Stark shift of singlet FSiCl at 30 kV/cm

Treat singlet FSiCl as a rigid rotor with principal axes a, b and c, ignoring nuclear spin. Its calculated dipole (B3LYP/def2-TZVPPD) is 0.42 D along the a axis and 1.13 D along the b axis. With no angular momentum about the field, a state is a function of the field's direction n = (x, y, z) in the frame (a, b, c). In GHz, with its rounded rotational constants, a coupling of 0.5034 per D·kV/cm and L = −i n×∇ on the unit sphere,

H = 23.2 L_x² + 4.41 L_y² + 3.7 L_z² − 6.3x − 17.1y.

Bound its lowest eigenvalue E, and how well 30 kV/cm orients the dipole. All claims are about this model, not about experiment.

Bounds, including derived ones and any figure marked "at least", are rounded outwards (lower ones down, upper ones up), and the field term's minimum is rounded down. Gaps and percentages come from the printed bounds.

The field term alone gives E ≥ −18.2237. To use the kinetic energy, take Barta's bound E ≥ min Hψ/ψ with ψ = exp(k·n). The linear part of this local energy is (8.11k_x − 6.3)x + (26.9k_y − 17.1)y, when k_z = 0, and the rest is −23.2(n×k)_x² − 4.41(n×k)_y² − 3.7(n×k)_z². Cancelling the linear part, with k ≈ (0.777, 0.636, 0), proves E ≥ −12.04. The better choice k = (0.4, 0.44, 0) has

Hψ/ψ ≈ −3.056x − 5.264y − 0.716x² + 1.302xy − 0.592y² − 5.197z².

Add 5.2(x² + y² + z² − 1), which is zero, and complete the squares:

4.484(x + 0.1452y − 0.3408)² + 4.513(y − 0.534)² + 0.00288z² − 7.008.

Done in exact fractions, this gives E ≥ −7.01.

From above, k = (0.56, 0.57, 0) has |⟨n⟩| = coth 2|k| − 1/(2|k|) = 0.459588, with |k| = 0.799062, and energy (0.459588/0.799062)(4.055·0.56² + 13.45·0.57² − 6.3·0.56 − 17.1·0.57). Hence E ≤ −4.390.

For a convergent ladder, keep the spherical harmonics up to J, and within the rest replace the field term by its minimum, about −18.2237. That lowers H and leaves only shell J + 1 coupled; higher shells lie above 3.7(J + 2)(J + 3) − 18.2237. At J = 0 the coupled levels solve E = −6.3²/[3(−10.11 − E)] − 17.1²/[3(8.68 − E)], the rest of shell 1 lies at 9.39, and the bound is the least of all these.

J | lower | Ritz (upper) | gap/|E| | time
0 | −12 | 0 | 269% | 5 ms
1 | −4.62 | −4.20 | 9.4% | 6 ms
2 | −4.4615 | −4.4546 | 0.15% | 6 ms
3 | −4.459595 | −4.459534 | 0.0014% | 6 ms
4 | −4.4595843 | −4.4595839 | 9.0×10⁻⁶% | 8 ms

So the exponentials miss E by 57% from below and 1.6% from above, and the ladder passes them at J = 1 and J = 2. Second-order perturbation theory, −(6.3²/8.11 + 17.1²/26.9)/3 = −5.255, is too low by at least 0.79. Harmonic libration about the field, with quanta 11.61 and 27.64, gives half their sum less 18.2237, or 1.401, too high by at least 5.8. Taken alone, the dipole along a gives [−1.4471, −1.4470] and the dipole along b gives [−3.3674, −3.3673]; their sum is too low by at least 0.35.

E is concave in the field, and its slope against the relative field is −√(6.3² + 17.1²)⟨cos⟩, for the angle between dipole and field. At 29.7 and 30.3 kV/cm it is at least −4.38156 and −4.53808, against at most −4.45958 midway. So (−4.38156 + 4.45958)/0.01 ≤ √(6.3² + 17.1²)⟨cos⟩ ≤ (−4.45958 + 4.53808)/0.01, and for singlet FSiCl ⟨cos⟩ lies in [0.4281, 0.4308]. The last Ritz state has ⟨n⟩ = (0.327, 0.337, 0), uncertified, for a dipole along (0.346, 0.938, 0). The next eigenvalue of this H, 8.11 above E without a field, lies in [6.768228, 6.768237] by the last row's matrices, which is 11.2278 to 11.2279 above it.

Gaps and ratios use the printed bounds unless stated. Intermediate decimals and uncertified values are each rounded from full precision. The comparisons with E use the table's best bounds, which are tighter than the worked exponentials'.